H in a slab of width 20 and in a magnetic field of 0.6, m = −1: a moment bootstrap for the energy, and which identities to add

An electron moves at distance r from a nucleus of charge 1 fixed at the origin. A magnetic field of strength 0.6 is parallel to z. In the symmetric gauge, and with spin left out, it adds 0.6²/8 times the squared distance from the axis, and 0.6/2 times the angular momentum about it. A hard wall confines it to −5 ≤ z ≤ 15. E is the lowest level with angular momentum −1 about the z axis. In atomic units
  H = −∇²/2 + V, with V = −1/r + 9(r² − z²)/200 − 3/10.
A large variational calculation gives E ≈ −0.072694 (computed). The task is to prove a lower bound without a basis set.

The configurations are |z| ≤ r with −5 ≤ z ≤ 15. The lowest state is unique and has no nodes beyond those that its symmetry forces, so it is χ times a function of r and z, where χ = x − iy. As ∇²χ = 0, ∇²(χf) = χΔf, where Δf = ∇²f + 2∇χ·∇f/χ. Then
  |∇r|² = 1, |∇z|² = 1, ∇r·∇z = z/r, Δr = 4/r, Δz = 0.

Let ψ be the lowest state, ⟨X⟩ the mean of X with weight |ψ|², and g = ∇ ln(ψ/χ). For any function f, ⟨f(H − E)⟩ = 0, which after integrating by parts reads
  ⟨f|g|²/2 + f(V − E) − Δf/4⟩ = 0.
For any vector field Y, integrating by parts gives
  ⟨Y·g + div Y/2⟩ = 0,
where div includes the weight |χ|², so that div(h∇v) = ∇h·∇v + hΔv. Here Y and ∇f must stay bounded near the charges, have no jumps, and grow at most like a power, so that no boundary term is left. The bootstrap keeps a few of these identities, forgets that they come from a wave function, and allows any probability distribution of the configuration and of g that satisfies them. The bound is the lowest energy of any allowed distribution. An identity that this distribution already satisfies can't improve it alone. One that it violates may not either, if other distributions tie with it. To prove a bound, add the identities with multipliers, so that f and Y become sums. Completing the square in g gives
  ⟨f(V − E) − Δf/4 + div Y/2 − |Y|²/(2f)⟩ ≤ 0, provided that f ≥ 0.
So if the function in these brackets is nowhere negative with E₀ in place of E, then (E − E₀)⟨f⟩ ≥ 0, and E ≥ E₀. “Proved” means that this was verified rigorously for all configurations by Bernstein subdivision. Proved bounds are rounded down, and the gaps and their percentages come from the bounds and E as printed. Limits are for ε → 0⁺, and a vanishing probability can still add to a mean that is large there. The distributions are rounded, so they meet even the kept identities only to within about 3% of their terms.

Each round scans a list of 28 simple identities for single additions, taking each f with its matching Y. It also looks for groups, by adding all the identities up to some degree and, if they gain, dropping the least useful in turn. It sets aside additions that gain too little, are numerically doubtful, or would bring more than 6 new identities or 17 in all. Of the rest it keeps the one with the largest estimate of ln(old gap/new gap)/(n + 1), even if another has a better bound. Here n is the number of identities added, and the gap is to the computed E. Any other additions shown are picked afterwards, and only if their bounds are worse and don't nearly tie. The tests on the distributions also come afterwards, and play no part in the choice.

Start with (1) and (2):
  (1) f = 1: ⟨|g|²⟩/2 − ⟨1/r⟩ + 9⟨r² − z²⟩/200 − 3/10 − E = 0.
  (2) Y = ∇r: ⟨∇r·g⟩ + 2⟨1/r⟩ = 0.
With f = 1 and Y = 0.5∇r, E ≥ −0.43 is proved, which leaves a gap of 0.36 to the computed E.
The allowed distribution with the lowest energy is about this one (computed), which no wave function has:
  probability 0.83 at r = 5, z = −5 (at the wall, along −z), with g = −0.5∇r
  probability 0.17 at r = 2, z = 2 (along +z), with g = −0.5∇r

Round 1. Some of the candidate identities, tested on this distribution with E = −0.43:
  (3) Y = rz∇z: ⟨rz∇z·g⟩ + ⟨r⟩/2 + ⟨z²/r⟩/2 = 0.
    Here the left side is −10.7 + 2.2 + 2.2 ≈ −6.3.
  (4) Y = z∇z: ⟨z∇z·g⟩ + 1/2 = 0.
    Here the left side is −2.25 + 0.50 ≈ −1.75.
  (5) Y = r∇r: ⟨r∇r·g⟩ + 5/2 = 0.
    Here the left side is −2.25 + 2.50 ≈ 0.25.
  (6) Y = z∇r: ⟨z∇r·g⟩ + 5⟨z/r⟩/2 = 0.
    Here the left side is 1.91 − 1.65 ≈ 0.26.
  (7) Y = ∇z: ⟨∇z·g⟩ = 0.
    Here the left side is 0.330.
Adding identities to those kept so far would give (computed):
  (3): E ≥ −0.41
  (4) and (5): E ≥ −0.12
  (5): no gain (meaning under about 1% of what is left to gain)
  (6): no gain
  (7): no gain
  (4): E ≥ −0.31
Keep (4) and (5). With f = 1 and Y = (0.5 + 0.21r)∇r − 0.197z∇z, E ≥ −0.119 is proved, which leaves a gap of 0.046.
The allowed distribution with the lowest energy is about this one (computed), which no wave function has:
  probability 0.952 at r = 2.2, z = 0 (at 90° to +z), with g = −0.962∇r
  probability 0.048 at r = 15, z = 15 (at the wall, along +z), with g = −3.65∇r + 2.96∇z
  probability 0.035ε at r = ε, z = 0 (at the origin, at 90° to +z), with g = −0.5∇r

Round 2. Some of the candidate identities, tested on this distribution with E = −0.119:
  (6) as above.
    Here the left side is −0.497 + 0.120 ≈ −0.377.
  (7) as above.
    Here the left side is −0.0331.
  (3) as above.
    Here the left side is −7.45 + 1.41 + 0.36 ≈ −5.68.
  (8) f = z: ⟨z|g|²⟩/2 − ⟨z/r⟩ + 9⟨z(r² − z²)⟩/200 − 3⟨z⟩/10 − E⟨z⟩ = 0.
    Here the left side is 0.171 − 0.048 + 0 − 0.216 + 0.086 ≈ −0.007.
  (9) Y = r∇z: ⟨r∇z·g⟩ + ⟨z/r⟩/2 = 0.
    Here the left side is −0.497 + 0.024 ≈ −0.473.
Adding identities to those kept so far would give (computed):
  (6): E ≥ −0.110
  (7): no gain
  (3): E ≥ −0.098
  (6) and (8): E ≥ −0.109
  (9): E ≥ −0.112
Keep (3). With f = 1 and Y = (0.5 + 0.211r)∇r + (−0.134z − 0.0095rz)∇z, E ≥ −0.099 is proved, which leaves a gap of 0.026.
The allowed distribution with the lowest energy is about this one (computed), which no wave function has:
  probability 0.713 at r = 2.42, z = −0.02 (at 90° to +z), with g = −1.01∇r − 0.0031∇z
  probability 0.17 at r = 4.9, z = −4.9 (along −z), with g = −1.53∇r − 0.885∇z
  probability 0.11 at r = 2.44, z = 0 (at 90° to +z), with g = −1.01∇r
  probability 0.007 at r = 15, z = 15 (at the wall, along +z), with g = −3.67∇r + 4.15∇z
  probability 0.093ε at r = ε, z = 0 (at the origin, at 90° to +z), with g = −0.5∇r

Round 3. Some of the candidate identities, tested on this distribution with E = −0.099:
  (10) f = r²: ⟨r²|g|²⟩/2 − 5/2 − ⟨r⟩ + 9⟨r²(r² − z²)⟩/200 − 3⟨r²⟩/10 − E⟨r²⟩ = 0.
    Here the left side is 3.49 − 2.50 − 2.93 + 1.28 − 3.15 + 1.04 ≈ −2.77.
  (11) Y = r²∇r: ⟨r²∇r·g⟩ + 3⟨r⟩ = 0.
    Here the left side is −6.76 + 8.80 ≈ 2.04.
  (7) as above.
    Here the left side is 0.117.
  (12) f = r: ⟨r|g|²⟩/2 − ⟨1/r⟩ − 1 + 9⟨r(r² − z²)⟩/200 − 3⟨r⟩/10 − E⟨r⟩ = 0.
    Here the left side is 1.20 − 0.47 − 1.00 + 0.53 − 0.88 + 0.29 ≈ −0.33.
  (8) as above.
    Here the left side is −0.168 + 0.169 − 0.004 + 0.223 − 0.073 ≈ 0.147.
  (6) as above.
    Here the left side is 0.602 − 0.422 ≈ 0.180.
Adding identities to those kept so far would give (computed):
  (10) and (11): E ≥ −0.0764
  (7): no gain
  (12): no gain
  (6) and (8): no gain
  (6): no gain
Keep (10) and (11). Leaving one of them out would give, for example (computed):
  (10) alone: no gain
With f = 1 + 0.007r² and Y = (0.5008 + 0.169r + 0.026r²)∇r + (−0.0811z − 0.03rz)∇z, E ≥ −0.0765 is proved, which leaves a gap of 0.0038.
One more round was tried, but did not end in a better proved bound.

With 7 identities, the gap is 1.1% of the first one.